Quantum Max Cut on a tree with 11 vertices

On 11 qubits, hᵢⱼ = (1 − SWAPᵢⱼ)/2 projects on a singlet. Bound the top eigenvalue λ of Σ hᵢⱼ over the 10 edges 1–2, 2–3, 2–8, 4–5, 5–6, 6–7, 6–11, 8–9, 9–10, 10–11.

Bounds are rounded outwards (lower ones down, upper ones up). Percentages come from the printed bounds, and the share of λ that the matching achieves is rounded down.

Any state's score bounds λ from below. A maximum cut, {1,3,4,6,8,10} | {2,5,7,9,11}, takes every edge, and scores 10/2 as a product state. Singlets on the matching 2–3, 4–5, 6–7, 8–9, 10–11 leave 1/4 on the other edges, and score 5 + 5/4 = 6.25.

From above, a star of d edges has Σh ≤ (d+1)/2, so the positive parts of 2⟨h⟩ − 1 form a fractional matching. Its dual, yᵢ + yⱼ ≥ 1 with y = 1 on {2,4,6,8,10} (0 elsewhere), gives λ ≤ (10 + 5)/2 = 7.5.

Squares of Hermitian operators are nonnegative, and expand by h² = h and {hᵢⱼ, hᵢₖ} = (hᵢⱼ + hᵢₖ − hⱼₖ)/2.
  (2 − (h₁,₂ + h₂,₃ + h₂,₈))² = 4 − 2(h₁,₂ + h₂,₃ + h₂,₈) − 0.5(h₁,₃ + h₁,₈ + h₃,₈), weight 471
  (8 − 7h₄,₅ − 3h₅,₆)² = 64 − 52.5h₄,₅ − 28.5h₅,₆ − 10.5h₄,₆, weight 17
  (7 − 2h₅,₆ − 5h₆,₇ − 3h₆,₁₁)² = 49 − 16h₅,₆ − 32.5h₆,₇ − 22.5h₆,₁₁ − 5h₅,₇ − 3h₅,₁₁ − 7.5h₇,₁₁, weight 29
  (6 − 5h₈,₉ − 3h₉,₁₀)² = 36 − 27.5h₈,₉ − 19.5h₉,₁₀ − 7.5h₈,₁₀, weight 34
  (5 − 2h₉,₁₀ − 4h₁₀,₁₁)² = 25 − 12h₉,₁₀ − 20h₁₀,₁₁ − 4h₉,₁₁, weight 23
  (5 − 2h₆,₁₁ − 4h₁₀,₁₁)² = 25 − 12h₆,₁₁ − 20h₁₀,₁₁ − 4h₆,₁₀, weight 24
The weighted sum is ≥ 0, with constant 471×4 + 17×64 + 29×49 + 34×36 + 23×25 + 24×25 = 6792. Dropping non-edges, each coefficient of −h should reach 942:
  1–2, 2–3: 471×2 = 942
  2–8: 471×2 = 942
  4–5: 17×52.5 = 892.5, short by 49.5
  5–6: 17×28.5 + 29×16 = 948.5
  6–7: 29×32.5 = 942.5
  6–11: 29×22.5 + 24×12 = 940.5, short by 1.5
  8–9: 34×27.5 = 935, short by 7
  9–10: 34×19.5 + 23×12 = 939, short by 3
  10–11: 23×20 + 24×20 = 940, short by 2
Since h ≤ 1, λ ≤ (6792 + 63)/942 < 7.2771.

Diagonalization certifies 6.97130 ≤ λ ≤ 6.97131. Measured from the lower end, the stars are 7.6% off and these squares 4.4%. At level k of a hierarchy, a semidefinite program finds the best sum of squares of degree-k polynomials in Paulis or swaps:
  Pauli level 1 (46 moments): λ ≤ 10.0001, 43% off
  swap level 1 (748 moments, 0.3 s): λ ≤ 7.0136, 0.61% off
  Pauli level 2 (748 moments, 0.5 s): λ ≤ 6.9762, 0.070% off
  swap level 1 plus products of two edges (1299 moments, 1 s): λ ≤ 6.97169, 0.0056% off

Uncertified ⟨h⟩ at swap level 1 (in brackets, the top eigenstate), for one edge of each symmetry class: 0.71 (0.71) on 1–2, 0.53 (0.50) on 2–8, 0.93 (0.94) on 4–5, 0.49 (0.48) on 5–6, 0.84 (0.86) on 6–7, 0.55 (0.52) on 6–11, 0.84 (0.84) on 8–9, 0.57 (0.56) on 9–10, 0.84 (0.84) on 10–11. The relaxation puts 4.011 on the 10 pairs within {4,5,6,7,11}, where a total spin ≥ 1/2 allows (5 − 1)(5 + 3)/8 = 4. That constraint alone gives 7.0122, closing 3% of the gap.

Total spin 11/2 scores 0. For each lower total spin S, the top eigenvalue, and its bound from swap level 1 with ⟨hS²⟩ = S(S+1)⟨h⟩ imposed:
  S = 9/2, irrep [10,1], dimension 11 − 1 = 10: 2.178; bound 2.210
  S = 7/2, irrep [9,2], dimension 55 − 11 = 44: 4.278; bound 4.350
  S = 5/2, irrep [8,3], dimension 165 − 55 = 110: 5.790; bound 5.945
  S = 3/2, irrep [7,4], dimension 330 − 165 = 165: 6.587; bound 6.761
  S = 1/2, irrep [6,5], dimension 462 − 330 = 132: 6.971; bound 7.014
Only S = 1/2 has a bound reaching λ.

By the printed squares alone, the matching achieves 6.25/7.2771 ≥ 85.8% of λ.